A Delsarte–Yudin test of a cyclic code of length 28 and dimension 6 over GF(2) as a ground state of 1/(r² + 1) on S²⁷

N = 64 classical particles lie on the unit sphere in ℝ²⁸, and r is the chord between two. The energy E sums 1/(r² + 1) over all 2016 pairs, and E₀ is its minimum. The candidate is the sequences of length 28 over GF(2) that obey the linear recurrence with characteristic polynomial z⁶ + z⁵ + z³ + 1, with each symbol replaced by ±1 and the whole vector normalized.

Bounds are rounded outwards (lower ones down, upper ones up). Unlike other decimals, differences from a bound (also as percentages) use its printed value.

Words that differ in w places have the inner product 1 − (1/14)w. The code is linear, and listing it gives each word's partners as 7 at w = 12, 48 at w = 14, 7 at w = 16, 1 at w = 28.

With t = x·y = 1 − r²/2, a pair has f(t) = 1/(3 − 2t). The zonal polynomials of S²⁷ are P₁ = t, P₂ = (28t² − 1)/27, P₃ = (10t³ − t)/9, P₄ = (320t⁴ − 60t² + 1)/261, … Decimals are calculated from unrounded values, and then rounded.
t | partners n | f | P₂ | P₃ | P₄
−1 | 1 | 1/5 | 1 | −1 | 1
−1/7 | 7 | 7/23 | −1/63 | 13/1029 | −73/208887
0 | 48 | 1/3 | −1/27 | 0 | 1/261
1/7 | 7 | 7/19 | −1/63 | −13/1029 | −73/208887
So E/N = ½ Σ n f = 45687/4370. The candidate's structure factors S_k = 1 + Σ n P_k are S₁ = 0, S₂ = 0, S₃ = 0, S₄ = 65024/29841, so it's a 3-design. Any configuration's S_k are sums of squares, and for h = Σ c_k P_k,
2E/N = 64c₀ − h(1) + Σ n (f − h) + Σ_(k≥1) c_k S_k.
A bound needs h ≤ f and c₁, c₂, … ≥ 0.

Interpolating f at its own −1, −1/7, −1/7, 0, 0, 1/7, 1/7 gives Newton coefficients 1/5, 14/115, 196/2645, 392/7935, 784/23805, 10976/452295, 0.0178812035, and h = 0.338871013 + 0.232796422 P₁ + 0.155557251 P₂ + (86044/854335) P₃ + 0.0601728727 P₄ + 0.0321713749 P₅ + 0.0110812514 P₆. It proves E₀/N ≥ 10.37819, and misses the candidate by (c₄S₄ + c₆S₆)/2 ≈ 0.0765.

In an ideal 3-design, the 63 partners would have Σt = −1, Σt² = 9/7, Σt³ = −1. Gauss quadrature puts them at the roots of 245t² + 189t − 2, that is at −0.7819, 0.0104, with weights 2.09, 60.91. Let h touch f nearby. The divided differences of f at −4/5, −4/5, 0, 0 are
order 0: 5/23, 5/23, 1/3, 1/3
order 1: 50/529, 10/69, 2/9
order 2: 100/1587, 20/207
order 3: 200/4761
Newton's products expand as
t + 4/5 = 4/5 + P₁
(t + 4/5)² = 473/700 + (8/5) P₁ + (27/28) P₂
(t + 4/5)²t = 2/35 + (37/50) P₁ + (54/35) P₂ + (9/10) P₃
So h = 11264/33327 + (1078/4761) P₁ + (465/3703) P₂ + (20/529) P₃. The slack f − h = (200/4761)(t + 4/5)²t²/(3/2 − t) is nonnegative on [−1, 1). Hence E₀/N ≥ (64c₀ − h(1))/2 = (64 × 11264/33327 − 385/529)/2, and
10.45160 ≤ E₀/N ≤ 10.45470.

These bounds differ by 0.00310, which is 1.4% of the 0.220 saved over random positions. Of the slack, 10.9% comes from t = −1, 25.5% from t = −1/7 and 63.6% from t = 1/7. The candidate is not a ground state: numerical descent reaches a verified E/N ≤ 10.45458, which is below the candidate's E/N by 0.00011, or 3.5% of the gap. So 10.45160 ≤ E₀/N ≤ 10.45458.

Lower degrees give 10.390 (degree 1, contacts at −0.016) and 10.4460 (degree 2, contacts at −1, 0.005).